Anderson's cluster bound for the three-state quantum Potts model on the infinite face-centred cubic lattice

Each site is bonded to its twelve nearest neighbours. Each site has one of three colours. A bond with equal colours has energy J, and each change of one site's colour has amplitude −h. Enclose the ground-state energy per site, e₀, for
  (a) J = −3; h = 18
  (b) J = −3; h = 12

Bounds are rounded outwards (lower ones down, upper ones up). Percentages come from the rounded numbers as printed.

(a) The lattice contains a tetrahedron, with bonds 1–2, 1–3, 1–4, 2–3, 2–4, 3–4. Let K be the same model on this cluster, with J = −6; h = 9. Its couplings total ΣJ = −36, Σh = 36, which is what H has for 2 sites, counting half of each bond at a site. The lattice's symmetries reach every site and every bond, so all copies of K add up to a multiple of H. Hence e₀ is at least K's lowest level divided by that number of sites.

No off-diagonal element is positive, so by Perron–Frobenius some ground state is nonnegative and has every symmetry. Up to the site permutations (1 2 3 4) and (1 2), and renaming the colours, the amplitudes (with their weights) are ψ₁ on AAAA (3), ψ₂ on AAAB (24), ψ₃ on AABB (18), ψ₄ on AABC (36). The weight w counts the configurations that share an amplitude. K is symmetric for the squared norm Σ wψ², and ⟨K⟩ = Σ wψ(Kψ)/Σ wψ². On the amplitudes, K acts as
  (Kψ)₁ = −36ψ₁ − 72ψ₂
  (Kψ)₂ = −9ψ₁ − 27ψ₂ − 27ψ₃ − 27ψ₄
  (Kψ)₃ = −36ψ₂ − 12ψ₃ − 36ψ₄
  (Kψ)₄ = −18ψ₂ − 18ψ₃ − 42ψ₄
For any positive ψ, the lowest level is a weighted average of the entry-by-entry ratios Kψ/ψ, as the overlap of ψ with that nonnegative ground state shows. So the least ratio is a lower bound (Barta). ψ = (75, 51, 45, 40) gives Kψ = (−6372, −4347, −3816, −3408), so e₀ ≥ (−1449/17)/2 = −1449/34 ≥ −42.6177.

For an upper bound, give every site the unnormalized amplitudes (1, 1, 1). Two colours agree with probability 1/3, and the operator that sums all changes of a site's colour has the mean 2. With 6 bonds per site, e₀ ≤ −18·(1/3) − 18·2 = −42.

Hence −42.6177 ≤ e₀ ≤ −42, a gap of 1.7% of the trial energy's depth below the spectrum's mean (at −6).

(b) The lattice contains an octahedron, with bonds 1–2, 1–3, 1–4, 1–5, 2–3, 2–5, 2–6, 3–4, 3–6, 4–5, 4–6, 5–6. Let K be the same model on this cluster, with J = −3; h = 4. Its couplings total ΣJ = −36, Σh = 24, which is what H has for 2 sites.

Up to the site permutations (1 2 3 6 4 5), (1 6) and (1 2 6 4), and renaming the colours, the amplitudes (with their weights) are ψ₁ on AAAAAA (3), ψ₂ on AAAAAB (36), ψ₃ on AAAABB (72), ψ₄ on AAAABC (72), ψ₅ on AAABBB (24), ψ₆ on AAABBC (144), ψ₇ on AABABA (18), ψ₈ on AABABB (36), ψ₉ on AABABC (72), ψ₁₀ on AABACA (18), ψ₁₁ on AABACB (144), ψ₁₂ on AABBCC (48), ψ₁₃ on AABCBC (36), ψ₁₄ on ABCBCA (6). Now
  (Kψ)₁ = −36ψ₁ − 48ψ₂
  (Kψ)₂ = −4ψ₁ − 28ψ₂ − 16ψ₃ − 16ψ₄ − 4ψ₇ − 4ψ₁₀
  (Kψ)₃ = −8ψ₂ − 18ψ₃ − 8ψ₄ − 8ψ₅ − 8ψ₆ − 8ψ₈ − 8ψ₁₁
  (Kψ)₄ = −8ψ₂ − 8ψ₃ − 15ψ₄ − 16ψ₆ − 8ψ₉ − 8ψ₁₁
  (Kψ)₅ = −24ψ₃ − 18ψ₅ − 24ψ₆
  (Kψ)₆ = −4ψ₃ − 8ψ₄ − 4ψ₅ − 24ψ₆ − 8ψ₁₁ − 8ψ₁₂ − 4ψ₁₃
  (Kψ)₇ = −8ψ₂ − 12ψ₇ − 16ψ₈ − 16ψ₉ − 8ψ₁₀
  (Kψ)₈ = −16ψ₃ − 8ψ₇ − 12ψ₈ − 8ψ₉ − 16ψ₁₁
  (Kψ)₉ = −8ψ₄ − 4ψ₇ − 4ψ₈ − 10ψ₉ − 16ψ₁₁ − 8ψ₁₃ − 4ψ₁₄
  (Kψ)₁₀ = −8ψ₂ − 8ψ₇ − 12ψ₁₀ − 32ψ₁₁
  (Kψ)₁₁ = −4ψ₃ − 4ψ₄ − 8ψ₆ − 4ψ₈ − 8ψ₉ − 4ψ₁₀ − 13ψ₁₁ − 8ψ₁₂ − 4ψ₁₃
  (Kψ)₁₂ = −24ψ₆ − 24ψ₁₁ − 9ψ₁₂
  (Kψ)₁₃ = −16ψ₆ − 16ψ₉ − 16ψ₁₁ − 6ψ₁₃
  (Kψ)₁₄ = −48ψ₉
ψ = (95, 51, 36, 32, 35, 27, 29, 28, 22, 29, 24, 24, 21, 18) gives Kψ = (−5868, −3128, −2224, −1976, −2142, −1656, −1788, −1704, −1328, −1756, −1480, −1440, −1294, −1056), so e₀ ≥ (−556/9)/2 = −278/9 ≥ −30.8889.

For an upper bound, give every site the unnormalized amplitudes (1, 1, 1). Two colours agree with probability 1/3, and the operator that sums all changes of a site's colour has the mean 2. With 6 bonds per site, e₀ ≤ −18·(1/3) − 12·2 = −30.

Hence −30.8889 ≤ e₀ ≤ −30, a gap of 3.7% of the trial energy's depth below the spectrum's mean (at −6).